Ten impenetrable particles of unequal masses

Point particles of masses 3, 1, 4, 3, 4, 2, 6, 1, 4 and 6 keep that order in a hard box of length 1. H = −Σ(1/mᵢ)∂ᵢ², and ψ vanishes at every contact, so this is a billiard in a 10-simplex. Bound its ground energy E, in units of π².

Bounds are rounded outwards (lower ones down, upper ones up). Percentages come from the printed bounds.

Equal masses m are free fermions with E = 385/m, and adding mass lowers E, so 385/6 ≤ E ≤ 385.

Let s₀, …, s₁₀ be the gaps. Their product φ is positive, and its local energy Hφ/φ, whose minimum is a lower bound (Barta), is 2/(3s₀s₁) + 2/(s₁s₂) + 1/(2s₂s₃) + 2/(3s₃s₄) + 1/(2s₄s₅) + 1/(s₅s₆) + 1/(3s₆s₇) + 2/(s₇s₈) + 1/(2s₈s₉) + 1/(3s₉s₁₀). Apply AM–GM with the weights (5, 7, 3, 5, 3, 6, 2, 8, 3, 4)/46. The resulting monomial is least at s = (5, 12, 10, 8, 8, 9, 8, 10, 11, 7, 4)/92, so π²E ≥ 8×46³/(4⁴·5⁵·7¹⁴·8³²·9⁹·10²⁰·11¹¹·12²⁹·15¹⁰·24⁴)^(1/46), or E ≥ 90.51.

Dropping the kinetic energy of every (k + 1)-th particle turns it into a wall that may stand anywhere. A block between walls costs e/length², and by Hölder the blocks together cost at least (Σ∛e)³. Unequal blocks are triangles and tetrahedra, certified by finite elements. Their e and all cube roots are rounded down.

k | frozen particles | blocks' masses and e | cost
1 | 1, 3, 5, 7, 9 | (1) 1; (3) 1/3; (2) 1/2; (1) 1; (6) 1/6 | (1 + 0.693 + 0.793 + 1 + 0.550)³ ≥ 65.74
1 | 2, 4, 6, 8, 10 | (3) 1/3; (4) 1/4; (4) 1/4; (6) 1/6; (4) 1/4 | (0.693 + 0.629 + 0.629 + 0.550 + 0.629)³ ≥ 30.66
2 | 1, 4, 7, 10 | (1, 4) 2.812; (4, 2) 1.821; (1, 4) 2.812 | (1.411 + 1.221 + 1.411)³ ≥ 66.08
2 | 2, 5, 8 | (3) 1/3; (4, 3) 1.450; (2, 6) 1.555; (4, 6) 1.031 | (0.693 + 1.131 + 1.158 + 1.010)³ ≥ 63.61
2 | 3, 6, 9 | (3, 1) 3.111; (3, 4) 1.450; (6, 1) 2.475; (6) 1/6 | (1.459 + 1.131 + 1.352 + 0.550)³ ≥ 90.63
3 | 1, 5, 9 | (1, 4, 3) 6.896; (2, 6, 1) 7.398; (6) 1/6 | (1.903 + 1.948 + 0.550)³ ≥ 85.24
3 | 2, 6, 10 | (3) 1/3; (4, 3, 4) 3.835; (6, 1, 4) 5.466 | (0.693 + 1.565 + 1.761)³ ≥ 64.91
3 | 3, 7 | (3, 1) 3.111; (3, 4, 2) 5.043; (1, 4, 6) 5.678 | (1.459 + 1.714 + 1.784)³ ≥ 121.8
3 | 4, 8 | (3, 1, 4) 6.515; (4, 2, 6) 3.962; (4, 6) 1.031 | (1.867 + 1.582 + 1.010)³ ≥ 88.65

Each particle moves in k of its k + 1 rows, so E ≥ 65.74 + 30.66 ≥ 96.40, E ≥ (66.08 + 63.61 + 90.63)/2 ≥ 110.1 and E ≥ (85.24 + 64.91 + 121.8 + 88.65)/3 ≥ 120.2. From above, try Πsᵃ, with a power a for each gap.

gap | adjacent Σ1/m | a | Σ(1/m)/(2a − 1) | mean s
s₀ | 1/3 | 5/4 | 2/9 | 3.5/44 = 0.080
s₁ | 1/3 + 1 = 4/3 | 7/4 | 8/15 | 4.5/44 = 0.102
s₂ | 1 + 1/4 = 5/4 | 7/4 | 1/2 | 4.5/44 = 0.102
s₃ | 1/4 + 1/3 = 7/12 | 3/2 | 7/24 | 4/44 = 0.091
s₄ | 1/3 + 1/4 = 7/12 | 3/2 | 7/24 | 4/44 = 0.091
s₅ | 1/4 + 1/2 = 3/4 | 3/2 | 3/8 | 4/44 = 0.091
s₆ | 1/2 + 1/6 = 2/3 | 3/2 | 1/3 | 4/44 = 0.091
s₇ | 1/6 + 1 = 7/6 | 7/4 | 7/15 | 4.5/44 = 0.102
s₈ | 1 + 1/4 = 5/4 | 7/4 | 1/2 | 4.5/44 = 0.102
s₉ | 1/4 + 1/6 = 5/12 | 5/4 | 5/18 | 3.5/44 = 0.080
s₁₀ | 1/6 | 1 | 1/6 | 3/44 = 0.068

With Σ(2a + 1) = 44 and the fourth column's sum, Dirichlet's integral gives π²E ≤ 43×42×(95/24)/4. A polynomial factor improves on it:

degree | terms | E ≤ | excess over 121.8 | time
0 | 1 | 181.1 | 49% | 9 ms
1 | 11 | 177.1 | 45% | 10 ms
2 | 66 | 163.9 | 35% | 20 ms
3 | 286 | 159.9 | 31% | 0.2 s

So 121.8 ≤ E ≤ 159.9, where the lower bound is the cost of freezing particles 3 and 7, since each row is a bound by itself. The last trial state has the mean gaps (0.072, 0.111, 0.110, 0.087, 0.086, 0.093, 0.089, 0.107, 0.109, 0.077, 0.059).